An electron and a repulsive charge in a disc with a magnetic field: local-energy bounds

In effective atomic units, H = ½(−i∇ + A)² + 1/r acts in the 2D continuum region r < 6, with ψ = 0 at r = 6. The vector potential A_φ = 0.05r describes a uniform field B = 0.1. States go as e^(imφ). Bound E, the lowest level with m = −1, from both sides. Levels are counted within that sector.

Bounds, including intermediate ones, are rounded outwards (lower ones down, upper ones up). Gaps and shortfalls come from the printed numbers.

Here ½(m/r + A_φ)² = 0.5/r² − 0.05 + 0.00125r². Since 1/r − 0.05 + 0.00125r² ≥ 97/600, and the lowest level without it is at least 0.2039, E ≥ 0.3655.

Put r = 6x and write the radial function as r f(x). On 0 < x < 1,
  Hf = [−25x f″ − 75f′ + (300 − 90x + 81x³)f]/(1800x).
The boundary condition is f(1) = 0. If f > 0 inside, E lies between the extremes of the local energy e = Hf/f (Barta). For e to stay finite, f needs f′(0) = 4f(0) (the cusp) and f″(1) = −3f′(1).

For f = a₀ + a₁x + a₂x² + a₃x³ that means 4a₀ − a₁ = 0, a₀ + a₁ + a₂ + a₃ = 0 and 3a₁ + 8a₂ + 15a₃ = 0, so f = 1 + 4x − 9x² + 4x³ = (1 − x)(1 + 5x − 4x²). Then e = (970 − 550x + 147x² + 135x³ − 108x⁴)/(600 + 3000x − 2400x²), which is least near x = 0.76 and greatest at x = 0, so 0.44 ≤ E ≤ 97/60.

Degree 4 allows:
  f = (1 − x)(1 + 5x + 5x² − 7x³) = 1 + 4x − 12x³ + 7x⁴,
  f′ = 4 − 36x² + 28x³,
  f″ = −72x + 84x²,
  1800x·Hf = 1110x + 4140x² − 7719x³ + 3504x⁴ − 630x⁵ − 972x⁶ + 567x⁷,
  e = (370 + 1750x − 823x² + 345x³ + 135x⁴ − 189x⁵)/(600 + 3000x + 3000x² − 4200x³).
Expand both polynomials in x^j(1 − x)^(5 − j):
j | numerator | denominator | ratio
0 | 370 | 600 | 0.617
1 | 3600 | 6000 | 0.600
2 | 9877 | 21000 | 0.470
3 | 12076 | 28800 | 0.419
4 | 7206 | 15600 | 0.462
5 | 1588 | 2400 | 0.662
The denominators are positive, so f has no other zero and e is a weighted mean of the ratios. Rows 3 and 5 prove 0.419 ≤ E ≤ 0.662.

Degree 8 does better:
  f = (1 − x)(14 + 70x + 87x² − 45x³ − 131x⁴ − 33x⁵ + 145x⁶ − 53x⁷) = 14 + 56x + 17x² − 132x³ − 86x⁴ + 98x⁵ + 178x⁶ − 198x⁷ + 53x⁸,
  f′ = 56 + 34x − 396x² − 344x³ + 490x⁴ + 1068x⁵ − 1386x⁶ + 424x⁷,
  f″ = 34 − 792x − 1032x² + 1960x³ + 5340x⁴ − 8316x⁵ + 2968x⁶,
  1800x·Hf = 12140x + 49560x² + 11604x³ − 95134x⁴ − 175083x⁵ + 345738x⁶ − 188386x⁷ + 41658x⁸ + 9648x⁹ − 16038x¹⁰ + 4293x¹¹,
  e = (12140 + 61700x + 73304x² − 21830x³ − 196913x⁴ + 148825x⁵ − 39561x⁶ + 2097x⁷ + 11745x⁸ − 4293x⁹)/(25200 + 126000x + 156600x² − 81000x³ − 235800x⁴ − 59400x⁵ + 261000x⁶ − 95400x⁷).
Expand both polynomials in x^j(1 − x)^(9 − j):
j | numerator | denominator | ratio
0 | 12140 | 25200 | 0.48175
1 | 170960 | 352800 | 0.48458
2 | 1003944 | 2071800 | 0.48458
3 | 3238658 | 6660000 | 0.48628
4 | 6196331 | 12798000 | 0.48416
5 | 7251090 | 15022800 | 0.48267
6 | 5190609 | 10699200 | 0.48514
7 | 2183808 | 4482000 | 0.48724
8 | 492999 | 1020600 | 0.48305
9 | 47214 | 97200 | 0.48574
Rows 0 and 7, rounded outwards, prove 0.48174 ≤ E ≤ 0.48724. Subdivision sharpens that to 0.48174 ≤ E ≤ 0.48575, with e least at x = 0.

The next level in the sector is Δ ≈ 0.576 higher. Polynomials fitted to flatten e about a numerical solution's energy, checked exactly, give:
degree | lower | upper | gap/Δ | seconds
5 | 0.42 | 0.56 | 0.24 | 0.008
7 | 0.4818 | 0.4880 | 0.011 | 0.01
9 | 0.48466 | 0.48487 | 3.6e-4 | 0.02
11 | 0.4847581 | 0.4847632 | 8.9e-6 | 0.02
14 | 0.4847606294 | 0.4847606358 | 1.1e-8 | 0.02

At E ≈ 0.4848 the eigenfunction's series begins 1 + 4x + 1.19x² − 9.32x³ − 6.43x⁴ + 8.42x⁵, and f/14 begins 1 + 4x + 1.21x² − 9.43x³ − 6.14x⁴ + 7x⁵. The printed f of degree 8 has ⟨r⟩ ≈ 3.687, against 3.686 for the eigenfunction (both uncertified). Its bounds are 0.0070 Δ apart, while its mean energy is only 1.1e-7 Δ above E (from unrounded values). The comparison bound falls short of the best upper bound by 0.21 Δ (potential's minimum).

Local-energy bounds on the same level with ∂ψ/∂r = −σψ at r = 6:
σ | lower | upper
0 | 0.25105 | 0.25106
0.2 | 0.30054 | 0.30055
2 | 0.43238 | 0.43239
∞ (ψ = 0) | 0.48476 | 0.48477